The magnetization curve of a spin-(1, ½) Heisenberg strip with two sites and one pentagon per cell

Each cell n ∈ ℤ has spins aₙ and bₙ of lengths 1 and ½ (ħ = 1), and

H = H₀ − h Sᶻ_total, with H₀ = Σₙ [0.75 aₙ·bₙ + aₙ·aₙ₊₁ + bₙ·bₙ₊₂].

Bound M, the ground state's Sᶻ per cell, for h ≥ 0.

Bounds on energies, M and h are rounded outwards (lower ones down, upper ones up). Widths come from the printed bounds.

Let e(h) be the ground-state energy per cell. At h = 3.2, the translates of

K = 0.25 a₁·b₁ + 0.25 a₂·b₂ + 0.25 a₃·b₃ + 0.5 a₁·a₂ + 0.5 a₂·a₃ + b₁·b₃ − 0.75 aᶻ₁ − 1.7 aᶻ₂ − 0.75 aᶻ₃ − 1.25 bᶻ₁ − 0.7 bᶻ₂ − 1.25 bᶻ₃

add up to H. The lowest sectors of K begin at −3.407 for total Sᶻ = 3/2 (35 states), −3.6021 for 5/2 (18), −3.594 for 7/2 (6) and −3.175 for 9/2 (1). So e(3.2) ≥ −3.603.

Below, L ≤ e comes in the same way from clusters of up to nine spins, with optimized weights. These are separate certificates, which are not printed, and L(3.2) = −3.547 improves on the bound from K. A matrix-product state with ⟨H₀⟩ ≤ ε and magnetization m (both rounded safely) gives e ≤ U = ε − hm, rounded up. Reversing all spins shows that M ≥ 0 for h > 0. A ground state at h is a trial state at h′, so (h′ − h)M ≤ U(h) − L(h′), and the best h′ on each side gives the last column. A cluster certificate proves M = 1.5 for h > 4.451.

h | ε | m | U | L | proved M
0 | −1.8936 | 0.0001 | −1.8936 | −2.102 | within ±0.32
0.4 | −1.8742 | 0.0952 | −1.9122 | −2.129 | 0 to 0.41
0.8 | −1.8072 | 0.206 | −1.972 | −2.19 | 0 to 0.50
1.2 | −1.6852 | 0.3278 | −2.0785 | −2.275 | 0 to 0.61
1.6 | −1.4977 | 0.4613 | −2.2357 | −2.401 | 0.08 to 0.71
2 | −1.2041 | 0.6235 | −2.4511 | −2.57 | 0.22 to 0.88
2.4 | −0.7304 | 0.841 | −2.7488 | −2.8 | 0.44 to 1.00
2.8 | −0.446 | 0.9504 | −3.1071 | −3.153 | 0.76 to 1.10
3.2 | −0.1149 | 1.0608 | −3.5094 | −3.547 | 0.89 to 1.20
3.6 | 0.2441 | 1.1664 | −3.9549 | −3.986 | 1.01 to 1.28
4 | 0.6427 | 1.2713 | −4.4425 | −4.466 | 1.14 to 1.36
4.4 | 1.2922 | 1.4249 | −4.9773 | −4.9853 | 1.27 to 1.495
4.8 | 1.625 | 1.5 | −5.575 | −5.575 | 1.5

The trial magnetization rises at every step of this grid until it saturates.

At h = 2.4, the rows 2 and 3.2 give (−2.57 + 2.7488)/0.4 ≤ M ≤ (−2.7488 + 3.547)/0.8. That interval depends on the cluster (a run of sites in the order a₁, b₁, a₂, …) as follows. The row a₁…b₃ beats the −3.603 of K on the same cluster, because K has simple weights in place of the optimal ones.

best of up to three clusters of each length, by the sum of both L | L(2) | L(3.2) | M(2.4) | width, as a part of saturation | time
b₁…b₃ | −3.055 | −3.825 | 0 to 1.35 | 90% | 0.09 s
a₁…b₃ | −2.69 | −3.594 | 0.14 to 1.06 | 61% | 0.3 s
a₁…a₄ | −2.621 | −3.574 | 0.31 to 1.04 | 49% | 0.4 s
a₁…b₄ | −2.594 | −3.57 | 0.38 to 1.03 | 43% | 1 s
first table (up to 9 spins) | −2.57 | −3.547 | 0.44 to 1.00 | 37% | 2 s

The rounded table can't prove an exactly flat plateau, but it limits how wide one can be. A state of magnetization M has ⟨H₀⟩ ≥ L + hM for every row of the first table. To be a ground state it must lie at or below every trial energy, which is possible only between the fields listed here for chosen values of M.

M | ⟨H₀⟩ ≥ | lowest h | highest h
0 | −2.102 | 0 | (−1.6852 + 2.102)/0.3278 ≤ 1.28
1/2 | −1.57 | (−1.57 + 1.8072)/(0.5 − 0.206) ≥ 0.80 | (−0.7304 + 1.57)/(0.841 − 0.5) ≤ 2.47
1 | −0.347 | (−0.347 + 0.7304)/(1 − 0.841) ≥ 2.41 | (0.2441 + 0.347)/(1.1664 − 1) ≤ 3.56